Effective mass along ∇x from the ground state's density, in a square lattice with plane group p4

In the infinite continuum, H = −∇² + (∇²√ρ)/√ρ has ground state √ρ, where

ρ = 1 + 0.2 C₁ + 0.1 C₂
C₁ = cos x + cos y
C₂ = cos(2x − y) + cos(x + 2y)

For small k along ∇x the lowest band is φ|k|². Bound φ = m/m*, which is also a mean-field condensate's superfluid fraction at this density.

Bounds are rounded outwards (lower ones down, upper ones up). Percentages come from the printed numbers.

For periodic u, the state √ρ exp(iκ(x + u)) has energy κ²J, where J = ⟨ρ|∇(x + u)|²⟩ is a mean over the cell. The best u is exact to order κ², so φ = min J. Term by term, 0.4 ≤ ρ ≤ 1.6, so φ ≥ 0.4. By Cauchy–Schwarz, any conserved current also gives a lower bound. A uniform one gives φ ≥ 1/⟨1/ρ⟩ ≥ 0.94, and straight streamlines (Leggett) the mean of each line's harmonic mean, φ ≥ 0.96. At fixed x, ρ averages to 1 + 0.2 cos x, so the best u(x) gives the harmonic mean of that, φ ≤ 0.980.

Any u has a residual r = ∇·ρ∇(x + u), and correcting it would lower J by exactly ⟨r (−∇·ρ∇)⁻¹ r⟩. Replacing ρ there by its extremes puts the minimum between J − R/0.4 and J − R/1.6, where R = ⟨r (−∇²)⁻¹ r⟩. These 15 waves are needed, with −∇²f = tf:

wave | t | mean square
f₁ = sin x | 1 | 1/2
f₂ = sin(2x − y) | 5 | 1/2
f₃ = sin(x + 2y) | 5 | 1/2
f₄ = sin(x + y) | 2 | 1/2
f₅ = sin(x − y) | 2 | 1/2
f₆ = sin 2x | 4 | 1/2
f₇ = sin 2y | 4 | 1/2
f₈ = sin(2x + 2y) | 8 | 1/2
f₉ = sin(2x − 2y) | 8 | 1/2
f₁₀ = sin(3x + y) | 10 | 1/2
f₁₁ = sin(3x − y) | 10 | 1/2
f₁₂ = sin(x + 3y) | 10 | 1/2
f₁₃ = sin(x − 3y) | 10 | 1/2
f₁₄ = sin(4x − 2y) | 20 | 1/2
f₁₅ = sin(2x + 4y) | 20 | 1/2

∇x·∇C₁ = −f₁ and ∇x·∇C₂ = −2 f₂ − f₃. So u = 0 has r = −0.2 f₁ − 0.2 f₂ − 0.1 f₃ and R = 0.2²×(1/2)/1 + 0.2²×(1/2)/5 + 0.1²×(1/2)/5 ≈ 0.02500, giving 0.937 ≤ φ ≤ 0.985, which gains nothing from below. Next vary u in f₁, f₂ and f₃.

−∇·(C₁∇f₁) = (1/2) f₄ + (1/2) f₅ + f₆
−∇·(C₂∇f₁) = (1/2) f₅ + f₈ + (3/2) f₁₁
−∇·(C₁∇f₂) = (3/2) f₅ + 2 f₆ + 3 f₉ + (7/2) f₁₁
−∇·(C₂∇f₂) = (5/2) f₁₀ + (5/2) f₁₃ + 5 f₁₄
−∇·(C₁∇f₃) = (3/2) f₄ + 2 f₇ + 3 f₈ + (7/2) f₁₂
−∇·(C₂∇f₃) = (5/2) f₁₀ − (5/2) f₁₃ + 5 f₁₅

With coefficients c₁, c₂ and c₃, J = 1 + 0.2 c₁ + 0.2 c₂ + 0.1 c₃ + 0.5 c₁² + 2.5 c₂² + 2.5 c₃². Near its minimum, u = −0.2 f₁ − 0.04 f₂ − 0.02 f₃ has J ≈ 0.97500 and
r = 0.026 f₄ + 0.042 f₅ + 0.056 f₆ + 0.008 f₇ + 0.032 f₈ + 0.024 f₉ + 0.015 f₁₀ + 0.058 f₁₁ + 0.014 f₁₂ + 0.005 f₁₃ + 0.02 f₁₄ + 0.01 f₁₅.
Then R ≈ 0.00131 (its largest parts being 34% from f₅, 30% from f₆ and 13% from f₄), so 0.9717 ≤ φ ≤ 0.9742. The best u has the symmetry of ∇x·∇ρ, and all such waves up to a cutoff give:

symmetrized waves in u | J ≤ | φ ≥ | φ ≤ | width/(1 − φ) | time
10 with t ≤ 5 | 0.97393 | 0.97303 | 0.97371 | 2.6% | 3 ms
22 with t ≤ 13 | 0.973543 | 0.973465 | 0.973524 | 0.22% | 10 ms
50 with t ≤ 32 | 0.9735031 | 0.9735015 | 0.9735028 | 0.0049% | 1 ms
112 with t ≤ 72 | 0.97350225 | 0.97350223 | 0.97350225 | 7.5×10⁻⁵% | 20 ms

So 1.02721899 ≤ m*/m ≤ 1.02721902. Second order in ρ − 1 gives 1 − 0.02500, which is provably too high, by about 5.7% of 1 − φ.

Changing the modulation gives:

ρ | second order | certified φ
1 + 0.1 C₁ + 0.05 C₂ | 0.9938 | [0.9936, 0.9937]
1 + 0.1 C₂ | 0.9950 | [0.9949, 0.9950]
1 + 0.2 C₁ | 0.9800 | [0.9795, 0.9796]